A conformal image of the disc, of degree 11 and with twofold symmetry

The region is the image of |z| < 1 under f = z + z³/3 + 3z⁵/20 + 3z⁷/28 + z⁹/18 + z¹¹/44. Bound the lowest eigenvalue λ of the continuum −∇² with a hard wall.

Bounds are rounded outwards (lower ones down, upper ones up). Gaps and percentages come from the printed bounds.

Here f′ = 1 + z² + 3z⁴/4 + 3z⁶/4 + z⁸/2 + z¹⁰/4. As (1 − z²)f′ = 1 − z⁴/4 − z⁸/4 − z¹⁰/4 − z¹²/4 has a positive real part, f is close-to-convex and so one-to-one (Kaplan). Pulled back to the disc, with z = r exp(iθ), the problem is −∇²ψ = λ|f′|²ψ. The area is π(1 + 1/3 + 9/80 + 9/112 + 1/36 + 1/176) ≤ 1.55966π, so with j = 2.4048255…, Faber–Krahn gives λ ≥ j²/1.55966 ≥ 3.707. The trial state 1 − r² gives λ ≤ 1/(1/6 + 1/60 + 3/1120 + 1/896 + 1/3960 + 1/27456) ≤ 5.336. The torsion function solves −∇²w₁ = |f′|² term by term:

source | term of w₁ | ∫source×w₁/π
1 | (1 − r²)/4 | 0.153845
r⁴ | (1 − r⁶)/36 | 0.027531
9r⁸/16 | 9(1 − r¹⁰)/1600 | 0.006430
9r¹²/16 | 9(1 − r¹⁴)/3136 | 0.003526
r¹⁶/4 | (1 − r¹⁸)/1296 | 0.000991
r²⁰/16 | (1 − r²²)/7744 | 0.000171
2r² × cos 2θ | (r² − r⁴)/6 × cos 2θ | 0.020582
3r⁶/2 × cos 2θ | (r² − r⁸)/40 × cos 2θ | 0.006497
9r¹⁰/8 × cos 2θ | 9(r² − r¹²)/1120 × cos 2θ | 0.002694
3r¹⁴/4 × cos 2θ | (r² − r¹⁶)/336 × cos 2θ | 0.001142
r¹⁸/4 × cos 2θ | (r² − r²⁰)/1584 × cos 2θ | 0.000264
3r⁴/2 × cos 4θ | 3(r⁴ − r⁶)/40 × cos 4θ | 0.003298
3r⁸/2 × cos 4θ | (r⁴ − r¹⁰)/56 × cos 4θ | 0.001830
3r¹²/4 × cos 4θ | (r⁴ − r¹⁴)/240 × cos 4θ | 0.000583
3r¹⁶/8 × cos 4θ | 3(r⁴ − r¹⁸)/2464 × cos 4θ | 0.000202
3r⁶/2 × cos 6θ | 3(r⁶ − r⁸)/56 × cos 6θ | 0.001091
r¹⁰ × cos 6θ | (r⁶ − r¹²)/108 × cos 6θ | 0.000460
3r¹⁴/8 × cos 6θ | 3(r⁶ − r¹⁶)/1760 × cos 6θ | 0.000119
r⁸ × cos 8θ | (r⁸ − r¹⁰)/36 × cos 8θ | 0.000207
r¹²/2 × cos 8θ | (r⁸ − r¹⁴)/264 × cos 8θ | 0.000071
r¹⁰/2 × cos 10θ | (r¹⁰ − r¹²)/88 × cos 10θ | 0.000022

The last column adds up to m₁ ≤ 0.23156. The disc with the same torsional rigidity πm₁ has a lower level (Kohler-Jobin), so λ ≥ j²/√(8m₁) ≥ 4.2490. Iterate −∇²wₙ₊₁ = |f′|²wₙ exactly, with mₙ = ∫|f′|²wₙ/π and m₀ = area/π. Then wₙ has the energy m₂ₙ₋₁/m₂ₙ, an upper bound, and the variance m₂ₙ₋₂/m₂ₙ − (m₂ₙ₋₁/m₂ₙ)². From below, Payne–Rayner's (∫ψ)² ≥ (4π/λ)∫ψ² gives λ²ⁿ⁺¹ ≥ 4/m₂ₙ, and Temple can use λ₂ ≥ 7.41, twice Faber–Krahn's bound (Krahn–Szegő).

n | m₂ₙ₋₁ | m₂ₙ | variance | Payne–Rayner | Temple | upper | Temple's gap/upper | time so far
1 | 0.2315541 | 0.04537364 | 8.33 | 4.4506 | 1.492 | 5.1033 | 71% | 6 ms
2 | 0.009200130 | 0.001880500 | 0.193 | 4.6297 | 4.815 | 4.8924 | 1.6% | 40 ms
3 | 0.0003853375 | 7.903044×10⁻⁵ | 0.0211 | 4.6993 | 4.8674 | 4.87582 | 0.17% | 0.1 s

The best mixtures of the first two, three and four iterates put λ in [4.834, 4.881], [4.8719, 4.8733] and [4.873205, 4.873210]. Against the last upper bound, Faber–Krahn is 24% too low, and Kohler-Jobin 13%.